16 pairs in 24 levels of a Dirac cone, with a repulsion that is offset near the Fermi level

A grain has 24 twofold levels at ε₁, …, ε₂₄ = 0, 0.4, 0.9, 1.4, 1.9, 2.4, 2.9, 3.5, 4.1, 4.8, 5.5, 6.3, 7.1, 8.1, 9.3, 11.1, 16, 17.8, 19, 20, 20.9, 21.6, 22.3, 23. With b_i† creating a pair in level i and n_i = b_i†b_i = 0 or 1, H = Σ 2ε_i n_i − Σ G_ij b_i†b_j, where G_ij = 0.5 if both i and j lie in 15…18, and −0.5 otherwise. Bound the lowest energy E of 32 electrons that are all paired (735,471 states).

Bounds are rounded outwards (lower ones down, upper ones up). Gaps come from the printed numbers.

The best single filling of 16 levels gives E ≤ 139.4 + 6 = 145.4. Second-order perturbation theory lowers that by 0.5²/9.8 + 0.5²/13.4 + 0.5²/13.4 + 0.5²/14.8 + … (128 terms) ≈ 1.110, to 144.290, which the bounds below show to be under E. ⟨H⟩ is linear in the positive matrix P_ij = ⟨b_i†b_j⟩ of trace 16, and a single pair's energies are ≥ 0.16, 1.01, 2.02, 3.04, 4.06, …, so E ≥ 16·0.16 = 2.56. Yang's cap of 16·9/24 = 6 on P's eigenvalues gives E ≥ 6·0.16 + 6·1.01 + 4·2.02 ≥ 15.10.

Projected BCS gives E ≤ 144.706, a gain of 0.694 on the single filling, and gaps are shares of that. Minimizing ⟨H⟩ under more and more conditions that every state obeys (⪰ 0 marks a Gram matrix) gives lower bounds:
(1) P ⪰ 0, ⟨n_i⟩ ≤ 1 and Σ⟨n_i⟩ = 16 (300 moments, 0.1 s): E ≥ 134.717, gap 1439%. This optimum has |P(15,16)| = 0.97, above √((1 − ⟨n₁₅⟩)(1 − ⟨n₁₆⟩)) = √((1 − 1.00)(1 − 0.94)), which (2) forbids.
(2) Holes, ⟨b_i b_j†⟩ ⪰ 0 (300 moments, 0.1 s): E ≥ 144.472, gap 34%.
(3) Positive density matrices for all 276 sets of two levels (576 moments, 0.8 s): E ≥ 144.472, no gain to these digits.
(4) ⟨n_i n_j⟩ ⪰ 0 and Σ_j ⟨n_i n_j⟩ = 16⟨n_i⟩ (576 moments, 1 s): E ≥ 144.472, no gain to these digits.
(5) The 48 matrices ⟨m b_i†b_j + (1 − m) b_j b_i†⟩ ⪰ 0, with m = n_k or 1 − n_k and i, j ≠ k (576 moments, 2 s): E ≥ 144.472, no gain to these digits.
At (5), dropping (2) gives 144.444, (3) gives 144.472 and (4) gives 144.472.

Some of the moments at some of these optima (uncertified), beside the trial states':
optimum | (1) | (2) | (4) | projected BCS
⟨n₁⟩ | 1.00 | 1.00 | 1.00 | 1.00
⟨n₁₃⟩ | 1.00 | 1.00 | 1.00 | 1.00
⟨n₁₄⟩ | 1.00 | 1.00 | 1.00 | 1.00
⟨n₁₅⟩ | 1.00 | 0.99 | 0.99 | 1.00
⟨n₁₆⟩ | 0.94 | 0.99 | 0.99 | 1.00
⟨n₁₇⟩ | 0.04 | 0.01 | 0.01 | 0.003
⟨n₁₈⟩ | 0.02 | 0.01 | 0.01 | 0.002
⟨n₁₉⟩ | 0.00 | 0.003 | 0.003 | 0.002
⟨n₂₀⟩ | 0.00 | 0.003 | 0.003 | 0.002
⟨n₂₄⟩ | 0.00 | 0.002 | 0.002 | 0.002
P(16,1) | −0.16 | −0.0005 | −0.0005 | 0.0005
P(16,15) | 0.97 | 0.01 | 0.01 | 0.0003
P(16,17) | 0.18 | 0.07 | 0.07 | −0.01
P(16,18) | 0.14 | 0.05 | 0.05 | −0.01
P(16,24) | 0.00 | −0.02 | −0.02 | −0.01
P's top eigenvalue | 2.38 | 1.04 | 1.04 | 1.03

So E is 144.472 to 144.706, with the lower bound from step (2), whose own certificate isn't printed. Other sectors are bounded by separate runs of step (5) and of the trial states. With levels 16 and 17 blocked by single electrons (energy 11.1 + 16) and 15 pairs in the rest, the total is 150.154 to 150.205. Breaking that pair changes the energy by 5.448 to 5.733, against 4.9 without interaction. With levels 15 and 17 blocked by single electrons (energy 9.3 + 16) and 15 pairs in the rest, the total is 151.940 to 152.002. Breaking that pair changes the energy by 7.234 to 7.530, against 6.7 without interaction.